Quantum energy of a crystal with the L1₂ structure at T = 1/2

An infinite crystal has lattice vectors (2, 0, 0), (0, 2, 0) and (0, 0, 2), with A of mass 1 at (0, 0, 0) and B of mass 2 at (0, 1, 1), (1, 0, 1), (1, 1, 0). Each pair along a unit vector n has energy ½κ(n·(u − u′))² in its displacements, with κ = 6 at distance √2 and κ = 1 at distance 2. With ħ and Boltzmann's constant 1, bound W, the excess of the quantum over the classical mean energy per mode.

Bounds are rounded outwards (lower ones down, upper ones up), and the gaps between them come from the printed numbers.

W is the mean of g = T(y coth y − 1), y = √x, over the eigenvalues x = ω² of D, the matrix of force constants with each row divided by the mass of its site. As a sum of 2Tx/(x + ν²) over Matsubara frequencies ν, g(x) has derivatives of alternating sign. Since (a − b)² ≤ 2a² + 2b² for each spring, x is at most twice the highest ω² of one atom with the rest clamped, so x ≤ 52.

Site A has twelve springs of 6 to mass 2 and six springs of 1 to mass 1, so its own block of D has eigenvalues 26, 26, 26 and it adds to tr D² 3×26² + 12×18 + 6×1 = 2250.
Each of the three sites B has eight springs of 6 to mass 2, four springs of 6 to mass 1 and six springs of 1 to mass 2, so its own block of D has eigenvalues 13, 13, 13 and it adds to tr D² 3×13² + 8×9 + 4×18 + 6×1/4 = 1305/2.

For k = 0, 1, …, the moments mₖ = ⟨xᵏ⟩ begin 1, 65/4, 2805/8, 71983/8, 8133737/32, 241858905/32, 14798663961/64. The means of (52 − x)xᵏ begin 143/4, 3955/8, 73877/8, 6838727/32, 181095419/32, 10354662159/64.

A Gauss, Radau or Lobatto rule replaces the spectrum by a few weighted nodes with the same moments up to order K, fixing none, one or both ends of x's range as nodes. The others are the roots of a polynomial that is orthogonal under the weight which vanishes at those ends. The rule integrates a Hermite interpolant of g, whose remainder has one sign, so rules with a node at 0 give lower bounds and the others upper bounds.
K = 1: Lobatto gives (11/16) g(0) + (5/16) g(52), so W ≥ 0.970.
   Gauss gives g(65/4), so W ≤ 1.517.
K = 2: Radau gives (277/1122) g(0) + (845/1122) g(561/26), so W ≥ 1.372.
   Radau gives 0.9366 g(3955/286) + 0.06343 g(52) ≈ 1.2752 + 0.1970, so W ≤ 1.473.
K = 3: Lobatto gives 0.1785 g(0) + 0.7943 g(18.68) + 0.02717 g(52) ≈ 0 + 1.320 + 0.084, so W ≥ 1.404.
   Gauss, from the roots of 5540x² − 211214x + 1489765, gives 0.6447 g(9.343) + 0.35531 g(28.782) ≈ 0.6673 + 0.7755, so W ≤ 1.443.
K = 4: Radau, from the roots of x² − 41.909x + 350.55, gives 0.05749 g(0) + 0.65721 g(11.545) + 0.2853 g(30.36) ≈ 0 + 0.7904 + 0.6434, so W ≥ 1.4338.
   Radau, from the roots of x² − 35.8653x + 237.658, gives 0.598747 g(8.77176) + 0.396170 g(27.0935) + 0.0050826 g(52) ≈ 0.59204 + 0.83304 + 0.01578, so W ≤ 1.4409.

Gaps are relative to the last row's midpoint, W ≈ 1.44, and some odd K are skipped.
K | W ≥ | W ≤ | gap/W
5 | 1.4352 | 1.4381 | 0.20%
6 | 1.43700 | 1.43784 | 0.058%
7 | 1.43718 | 1.43754 | 0.025%
8 | 1.43738 | 1.43750 | 0.0083%
10 | 1.437432 | 1.437447 | 0.0010%
12 | 1.4374378 | 1.4374398 | 0.00014%
These rules and 12 exact moments took 2 s. The Wigner–Kirkwood series begins 65/24 − 187/48 + 71983/7560 − 8133737/302400 ≈ −18.56, with growing terms. Over a range of T, K = 8 gives:
T | W ≥ | W ≤
2 | 0.624125 | 0.624126
1 | 1.043885 | 1.043886
1/2 | 1.43738 | 1.43750
1/4 | 1.6788 | 1.6803
1/8 | 1.8022 | 1.8052

Taking diagonal elements on B alone, with moments 1, 13, 435/2, 8981/2, 872483/8, 23661195/8, …, bounds its kinetic energy per coordinate: 0.87499914 ≤ ⟨p²/2m⟩ ≤ 0.87500001, where classically it is 1/4.